Handy–Bessis bounds for the potential 1/r⁶ + r (five dimensions, ℓ = 0)

A particle in five dimensions has H = p² + V(r), with V = 1/r⁶ + r and ħ = 2m = 1. Its angular momentum is ℓ = 0. Bound the lowest level of this sector, E₀.

Bounds, including derived ones, are rounded outwards (lower ones down, upper ones up). Widths and widening factors come from the printed numbers.

The reduced radial function u obeys −u″ + Uu = Eu, with U = r⁻⁶ + 2r⁻² + r, and vanishes at the origin faster than any power. The lowest state has no node, so μₜ = ∫rᵗu dr are the moments of a positive measure. For a test function h, (H − E)h = R with
  R = −h″ + (r + 2r⁻² + r⁻⁶ − E)h.
At E = E₀, ∫Ru dr = 0. Taking h = rᵗ for any integer t gives
  μₜ₊₁ − Eμₜ − (t + 1)(t − 2)μₜ₋₂ + μₜ₋₆ = 0
With μ₀ = 1, in terms of E, μ₁, μ₋₁, μ₂, μ₋₂ and μ₋₄,
  μ₋₆ = E − μ₁ − 2μ₋₂
  μ₋₇ = −1 + Eμ₋₁
  μ₋₅ = Eμ₁ − 2μ₋₁ − μ₂
  μ₋₈ = −μ₋₁ + Eμ₋₂ + 4μ₋₄

Their Hankel matrix must be positive, also when weighted by r. Where that fails, some h has R > 0, which the integral above forbids at E₀. At E = 3.1,
  h = r⁴ + 40r³ − 500r² + 1700r − 1240 + 300r⁻¹
  h″ = 12r² + 240r − 1000 + 600r⁻³
  R = r⁵ + 36.9r⁴ − 624r³ + 3240r² − 6670r + 4144 + 2470r⁻¹ − 2479r⁻² + 40r⁻³ − 500r⁻⁴ + 1700r⁻⁵ − 1240r⁻⁶ + 300r⁻⁷
R is positive for r > 0, with minimum 19 at r ≈ 1.95. As h > 0 too, the local energy E + R/h exceeds E, and E₀ > 3.1 (Barta).
At E = 3.8,
  h = r⁵ − 10r⁴ − 30r³ + 660r² − 2400r + 2666 − 1200r⁻¹ + 200r⁻²
  h″ = 20r³ − 120r² − 180r + 1320 − 2400r⁻³ + 1200r⁻⁴
  R = r⁶ − 13.8r⁵ + 8r⁴ + 756r³ − 4808r² + 11906r − 11330.8 − 39r⁻¹ + 4562r⁻² − 30r⁻³ − 140r⁻⁴ − 2400r⁻⁵ + 2666r⁻⁶ − 1200r⁻⁷ + 200r⁻⁸
R is positive for r > 0, with minimum 2.8 at r ≈ 3.51. Here h changes sign at r ≈ 0.660 and 4.59. Kept only where h < 0, so that hR < 0, the test function is a trial state of energy below E, so E₀ < 3.8.
The table has the best bounds found as more moments are used, each with an exactly checked h. Diagonalization guides the search for E. The interval's width is relative to the first excitation energy in this sector, E₁ − E₀ ≈ 1.56.

moments | matrix size | E₀ | width | seconds
r⁻⁵ to r³ | 5 | ≥ 2.43 | — | 0.04
r⁻⁶ to r⁴ | 6 | ≥ 2.90 | — | 0.06
r⁻⁷ to r⁵ | 7 | ≥ 3.22 | — | 0.07
r⁻⁸ to r⁶ | 8 | [3.23, 3.73] | 0.32 | 0.07
r⁻⁹ to r⁷ | 9 | [3.450, 3.73] | 0.18 | 0.1
r⁻¹¹ to r⁹ | 11 | [3.490, 3.511] | 0.013 | 0.1
r⁻¹³ to r¹¹ | 13 | [3.4958, 3.5003] | 0.0029 | 0.2
r⁻¹⁵ to r¹³ | 15 | [3.49866, 3.49907] | 2.6×10⁻⁴ | 0.3
r⁻¹⁷ to r¹⁵ | 17 | [3.498960, 3.499018] | 3.7×10⁻⁵ | 0.4
r⁻²¹ to r¹⁹ | 21 | [3.49897972, 3.49898034] | 4.0×10⁻⁷ | 0.6

With moments from r⁻¹¹ to r⁹: leaving out the matrix weighted by r widens the interval to [3.34, 3.548], by a factor of 9.9.

E₀ is concave in the coefficient of r in V, with slope ⟨r⟩. The same method gives E₀ ≥ 3.3768404 at 0.95 and E₀ ≥ 3.6193794 at 1.05. The chords to E₀ ≤ 3.49898034 at 1 put ⟨r⟩ in [2.407, 2.443], and diagonalization gives 2.425.

Let E* be the lowest level for ℓ = 1. With test functions h,
  R = −h″ + (r + 6r⁻² + r⁻⁶ − E)h
  μₜ₊₁ − Eμₜ − (t + 2)(t − 3)μₜ₋₂ + μₜ₋₆ = 0
  μ₋₆ = E − μ₁ − 6μ₋₂
  μ₋₇ = −1 + Eμ₋₁ − 4μ₋₃
  μ₋₅ = Eμ₁ − 6μ₋₁ − μ₂
At E = 3.8,
  h = r⁴ − 100r² + 500r − 500 + 200r⁻¹
  h″ = 12r² − 200 + 400r⁻³
  R = r⁵ − 3.8r⁴ − 100r³ + 874r² − 2400r + 1700 + 2240r⁻¹ − 2999r⁻² + 800r⁻³ − 100r⁻⁴ + 500r⁻⁵ − 500r⁻⁶ + 200r⁻⁷
R is positive for r > 0, with minimum 17 at r ≈ 2.43. Also h > 0, so E* > 3.8.
At E = 4.6,
  h = r⁵ − 18r⁴ + 110r³ − 220r² − 120r + 562 − 410r⁻¹ + 100r⁻²
  h″ = 20r³ − 216r² + 660r − 440 − 820r⁻³ + 600r⁻⁴
  R = r⁶ − 22.6r⁵ + 192.8r⁴ − 740r³ + 1000r² + 1114r − 3875.2 + 1267r⁻¹ + 2894r⁻² − 1530r⁻³ − 220r⁻⁴ − 120r⁻⁵ + 562r⁻⁶ − 410r⁻⁷ + 100r⁻⁸
R is positive for r > 0, with minimum 1.7 at r ≈ 1.70. Here h changes sign at r ≈ 1.05 and 4.88, so E* < 4.6.
Moments from r⁻²¹ to r¹⁹ put E* in [4.2715313, 4.2715345], and E* − E₀ in [0.77255096, 0.77255478].